Casimir bounds for a Heisenberg magnet on a graph of ten sites and 14 bonds

Site i has spin sᵢ and spin vector Sᵢ (ħ = 1). Enclose the lowest eigenvalue E₀ of
  (a) H = S₁·S₂ + S₁·S₃ + S₂·S₄ + S₂·S₅ + S₃·S₆ + S₃·S₇ + S₃·S₈ + S₄·S₅ + S₄·S₆ + S₅·S₉ + S₅·S₁₀ + S₇·S₁₀ + S₈·S₉ + S₉·S₁₀, with all spins 1/2
  (b) H = 3S₁·S₂ + 3S₁·S₃ + 3S₂·S₄ + 2S₂·S₅ + 3S₃·S₆ + 3S₃·S₇ + 3S₃·S₈ + 2S₄·S₅ + 3S₄·S₆ + 2S₅·S₉ + 2S₅·S₁₀ + 3S₇·S₁₀ + 3S₈·S₉ + 3S₉·S₁₀, with all spins 1/2

Bounds are rounded outwards (lower ones down, upper ones up). Percentages come from the rounded numbers as printed.

(a) Giving each term its own lowest eigenvalue, E₀ ≥ −21/2. Larger blocks can do better, and the addition of angular momenta solves some of them.

If the spins of two groups of sites add up to p ≥ q, the scalar product of their spin vectors is at least −q(p + 1). Allowing stars (a site with some of its neighbours), write H as the sum of the left sides in
  S₂·(S₁ + S₅) ≥ −(1/2)·2 = −1
  S₃·(S₁ + S₆ + S₇ + S₈) ≥ −(1/2)·3 = −3/2
  S₄·(S₂ + S₅ + S₆) ≥ −(1/2)·(5/2) = −5/4
  S₉·(S₅ + S₈ + S₁₀) ≥ −5/4
  S₁₀·(S₅ + S₇) ≥ −1
So E₀ ≥ −6.

Over all pairs of a group with total spin S, Σ Sᵢ·Sⱼ = [S(S+1) − Σ sᵢ(sᵢ+1)]/2. Allowing fully connected groups, write H as the sum of the left sides in
  S₁·(S₂ + S₃) ≥ −1
  S₆·(S₃ + S₄) ≥ −1
  S₇·(S₃ + S₁₀) ≥ −1
  S₈·(S₃ + S₉) ≥ −1
  S₂·S₄ + S₂·S₅ + S₄·S₅ ≥ (3/4 − 3·(3/4))/2 = −3/4
  S₅·S₉ + S₅·S₁₀ + S₉·S₁₀ ≥ −3/4
So E₀ ≥ −11/2 = −5.5.

For an upper bound, take a + b + c + d, where a = (1,2)(3,6)(4,5)(7,10)(8,9), b = (1,2)(3,7)(4,6)(5,10)(8,9), c = (1,2)(3,8)(4,6)(5,9)(7,10), d = (1,3)(2,5)(4,6)(7,10)(8,9) are products of singlets (↑↓ − ↓↑)/√2. Between two of them, Sᵢ·Sⱼ is −3/4 or 3/4 times the overlap if their bonds link i to j in an odd or even number of steps, and otherwise 0. So
  ⟨a|H|a⟩ = (3/4)(−1 − 1 − 1 − 1 − 1) = −15/4
  ⟨a|b⟩ = 1/4, ⟨a|H|b⟩ = (3/16)(−1 − 1 − 1 − 1 − 1 − 1 − 1 − 1) = −3/2
  ⟨a|c⟩ = 1/4, ⟨a|H|c⟩ = (3/16)(−1 − 1 − 1 − 1 − 1 − 1 − 1 − 1) = −3/2
  ⟨a|d⟩ = 1/4, ⟨a|H|d⟩ = (3/16)(−1 − 1 + 1 − 1 − 1 − 1 − 1 − 1 − 1) = −21/16
  ⟨b|H|b⟩ = (3/4)(−1 − 1 − 1 − 1 − 1) = −15/4
  ⟨b|c⟩ = 1/4, ⟨b|H|c⟩ = (3/16)(−1 − 1 − 1 − 1 − 1 − 1 − 1 − 1 + 1) = −21/16
  ⟨b|d⟩ = 1/4, ⟨b|H|d⟩ = (3/16)(−1 − 1 − 1 − 1 − 1 − 1 − 1 − 1) = −3/2
  ⟨c|H|c⟩ = (3/4)(−1 − 1 − 1 − 1 − 1) = −15/4
  ⟨c|d⟩ = 1/4, ⟨c|H|d⟩ = (3/16)(−1 − 1 − 1 − 1 − 1 − 1 − 1 − 1) = −3/2
  ⟨d|H|d⟩ = (3/4)(−1 − 1 − 1 − 1 − 1) = −15/4
and ⟨H⟩ = [−15/4 + 2·(−3/2) + 2·(−3/2) + 2·(−21/16) − 15/4 + 2·(−21/16) + 2·(−3/2) − 15/4 + 2·(−3/2) − 15/4]/[1 + 2·(1/4) + 2·(1/4) + 2·(1/4) + 1 + 2·(1/4) + 2·(1/4) + 1 + 2·(1/4) + 1] = −129/28 ≤ −4.6071.

Hence −5.5 ≤ E₀ ≤ −4.6071, a gap of 19% of the trial energy's depth below the spectrum's mean (at 0). Numerically (uncertified) E₀ ≈ −4.7498, so the lower bound has 84% of the slack.

(b) Term by term, E₀ ≥ −57/2.

Allowing stars, write H as the sum of the left sides in
  S₁·(S₂ + S₃) ≥ −1
  S₂·(S₁ + S₅) ≥ −1
  S₂·(S₁ + S₄ + S₅) ≥ −5/4
  2S₃·(S₁ + S₆ + S₇ + S₈) ≥ −2·(1/2)·3 = −3
  2S₄·(S₂ + S₅ + S₆) ≥ −2·(1/2)·(5/2) = −5/2
  S₆·(S₃ + S₄) ≥ −1
  S₇·(S₃ + S₁₀) ≥ −1
  S₈·(S₃ + S₉) ≥ −1
  2S₉·(S₅ + S₈ + S₁₀) ≥ −5/2
  S₁₀·(S₅ + S₇) ≥ −1
  S₁₀·(S₅ + S₇ + S₉) ≥ −5/4
The shared terms add up: 1 + 1 + 1 = 3 for S₁·S₂, S₇·S₁₀; 1 + 2 = 3 for S₁·S₃, S₂·S₄, S₈·S₉; 1 + 1 = 2 for S₂·S₅, S₅·S₁₀; 2 + 1 = 3 for S₃·S₆, S₃·S₇, S₃·S₈, S₄·S₆, S₉·S₁₀. So E₀ ≥ −33/2 = −16.5.

Allowing fully connected groups, write H as the sum of the left sides in
  (5/2)S₁·(S₂ + S₃) ≥ −(5/2)·(1/2)·2 = −5/2
  (1/2)S₂·(S₁ + S₄) ≥ −(1/2)·(1/2)·2 = −1/2
  (1/2)S₃·(S₁ + S₆ + S₇ + S₈) ≥ −(1/2)·(1/2)·3 = −3/4
  (1/2)S₄·(S₂ + S₆) ≥ −1/2
  (5/2)S₆·(S₃ + S₄) ≥ −5/2
  (5/2)S₇·(S₃ + S₁₀) ≥ −5/2
  (5/2)S₈·(S₃ + S₉) ≥ −5/2
  (1/2)S₉·(S₈ + S₁₀) ≥ −1/2
  (1/2)S₁₀·(S₇ + S₉) ≥ −1/2
  2[S₂·S₄ + S₂·S₅ + S₄·S₅] ≥ 2(3/4 − 3·(3/4))/2 = −3/2
  2[S₅·S₉ + S₅·S₁₀ + S₉·S₁₀] ≥ −3/2
Here 5/2 + 1/2 = 3 for S₁·S₂, S₁·S₃, S₇·S₁₀, S₈·S₉; 1/2 + 1/2 + 2 = 3 for S₂·S₄, S₉·S₁₀; 1/2 + 5/2 = 3 for S₃·S₆, S₃·S₇, S₃·S₈, S₄·S₆. So E₀ ≥ −63/4 = −15.75.

For an upper bound, take a + b + c + d, where a = (1,2)(3,6)(4,5)(7,10)(8,9), b = (1,2)(3,7)(4,6)(5,10)(8,9), c = (1,2)(3,8)(4,6)(5,9)(7,10), d = (1,3)(2,5)(4,6)(7,10)(8,9). So
  ⟨a|H|a⟩ = (3/4)(−3 − 3 − 2 − 3 − 3) = −21/2
  ⟨a|b⟩ = 1/4, ⟨a|H|b⟩ = (3/16)(−3 − 3 − 3 − 2 − 3 − 2 − 3 − 3) = −33/8
  ⟨a|c⟩ = 1/4, ⟨a|H|c⟩ = (3/16)(−3 − 3 − 3 − 2 − 3 − 2 − 3 − 3) = −33/8
  ⟨a|d⟩ = 1/4, ⟨a|H|d⟩ = (3/16)(−3 − 3 + 3 − 2 − 3 − 2 − 3 − 3 − 3) = −57/16
  ⟨b|H|b⟩ = (3/4)(−3 − 3 − 3 − 2 − 3) = −21/2
  ⟨b|c⟩ = 1/4, ⟨b|H|c⟩ = (3/16)(−3 − 3 − 3 − 3 − 2 − 2 − 3 − 3 + 3) = −57/16
  ⟨b|d⟩ = 1/4, ⟨b|H|d⟩ = (3/16)(−3 − 3 − 2 − 3 − 3 − 2 − 3 − 3) = −33/8
  ⟨c|H|c⟩ = (3/4)(−3 − 3 − 3 − 2 − 3) = −21/2
  ⟨c|d⟩ = 1/4, ⟨c|H|d⟩ = (3/16)(−3 − 3 − 2 − 3 − 3 − 2 − 3 − 3) = −33/8
  ⟨d|H|d⟩ = (3/4)(−3 − 2 − 3 − 3 − 3) = −21/2
and ⟨H⟩ = [−21/2 + 2·(−33/8) + 2·(−33/8) + 2·(−57/16) − 21/2 + 2·(−57/16) + 2·(−33/8) − 21/2 + 2·(−33/8) − 21/2]/[1 + 2·(1/4) + 2·(1/4) + 2·(1/4) + 1 + 2·(1/4) + 2·(1/4) + 1 + 2·(1/4) + 1] = −51/4 = −12.75.

Hence −15.75 ≤ E₀ ≤ −12.75, a gap of 24% of the trial energy's depth below the spectrum's mean (at 0). Numerically E₀ ≈ −13.0728, so the lower bound has 89% of the slack.